A one-dimensional cluster ABC with contact forces

The real line holds one particle A of mass 2, one particle B of mass 2 and one particle C of mass 1. H = Σpᵢ²/2mᵢ + Σgᵢⱼδ(xᵢ − xⱼ) over three pairs (ħ = 1), where g(AB) = −2, g(AC) = 1 and g(BC) = −3. Is ABC stable, and where is the bottom E of its spectrum?

Decimal bounds, including those on the margin of stability, are rounded outwards (lower ones down, upper ones up). Percentages come from the printed bounds.

A pair of reduced mass μ has the cusp exp(−κ|x|), with κ = −μg: κ(AB) = 2 × 1 = 2, κ(AC) = −1 × 2/3 = −2/3 and κ(BC) = 3 × 2/3 = 2. So AB is bound at −½ × 2 × 2 = −2 and BC is bound at −½ × 2 × 3 = −3.

Hall–Post: the internal kinetic energy is the sum of the pairs' relative ones with weights (mᵢ + mⱼ)/5, and each weight divides that pair's energy. Dropping the AC repulsion leaves E ≥ −2/(4/5) − 3/(3/5) = −15/2 = −7.5000.

Barta: E is at least the least Hψ/ψ of any positive ψ. The product ψ of the three cusps cancels every δ, and decays in each gap at the rate a = Σκ of the pairs spanning it. With vᵢ = −∂ᵢ ln ψ/mᵢ, the three orderings up to reflection have
ordering | a | v | Hψ/ψ = −Σ½mv² | probability
ABC | 4/3, 4/3 | −2/3, 0, 4/3 | −4/9 − 8/9 = −4/3 | 3/5
ACB | 4/3, 4 | −2/3, −8/3, 2 | −4/9 − 32/9 − 4 = −8 | 1/5
BAC | 4, 4/3 | −2, 4/3, 4/3 | −4 − 16/9 − 8/9 = −20/3 | 1/5
The least value, in ACB, proves E ≥ −8. The probabilities go as 1/Πa, and averaging gives E ≤ −56/15 ≤ −3.7333.

The v need not be a gradient. Squaring ∂ᵢ + mᵢvᵢ proves E ≥ −max Σ½mv² whenever the separation speeds of two neighbours, before and after their exchange, add up to at least −2g: 4 for AB, −2 for AC and 6 for BC. The optimum rounds to this, with v reversed and negated in mirror images.
ordering | v | Σ½mv²
ABC | −1.21, −0.02, 2.44 | 4.4413
ACB | −0.39, −2.1, 1.44 | 4.4307
BAC | −1.63, 1.18, 0.89 | 4.44535
In ABC, for instance, AB has 1.19 + 2.81 = 4 with BAC and BC has 2.46 + 3.54 = 6 with ACB. Hence E ≥ −4.44535.

For an upper bound, let the rate in a gap depend freely on the two groups that it separates: a = 1.7 for A–BC, 3.6 for B–AC and 1.8 for C–AB.
ordering | probability, rounded to sum to 1 | v | Σ½mv² | contacts Σga
ABC | 0.5071 | −0.85, −0.05, 1.8 | 2.345 | −3.4 − 5.4 = −8.8
ACB | 0.2535 | −0.85, −1.9, 1.8 | 5.768 | 1.7 − 10.8 = −9.1
BAC | 0.2394 | −1.8, 0.9, 1.8 | 5.670 | −7.2 + 1.8 = −5.4
The unrounded entries give E ≤ −4.0531, and sums of 3, 8 and 24 such functions give −4.1049, −4.1578 and −4.1675 (0.73 s).

Against E ≤ −4.1675, relative gaps are 80% for Hall–Post, 92% for Barta and 6.5% for the unrounded v, whose bound is −4.4390 (10 ms). Dropping the AC repulsion lowers that to −5.220. Uncertified, the optimum's multipliers (and the trial state) give probability 0.386 (0.467) to ABC, 0.327 (0.274) to ACB and 0.287 (0.259) to BAC, while ⟨δ⟩ is 1.86 (1.77) for AB, 0.51 (0.79) for AC and 1.89 (1.86) for BC.

Thresholds are −3 for A + BC, −2 for C + AB and 0 for B + AC. So ABC is stable, by at least 1.1675 and at most 1.4390, against A + BC.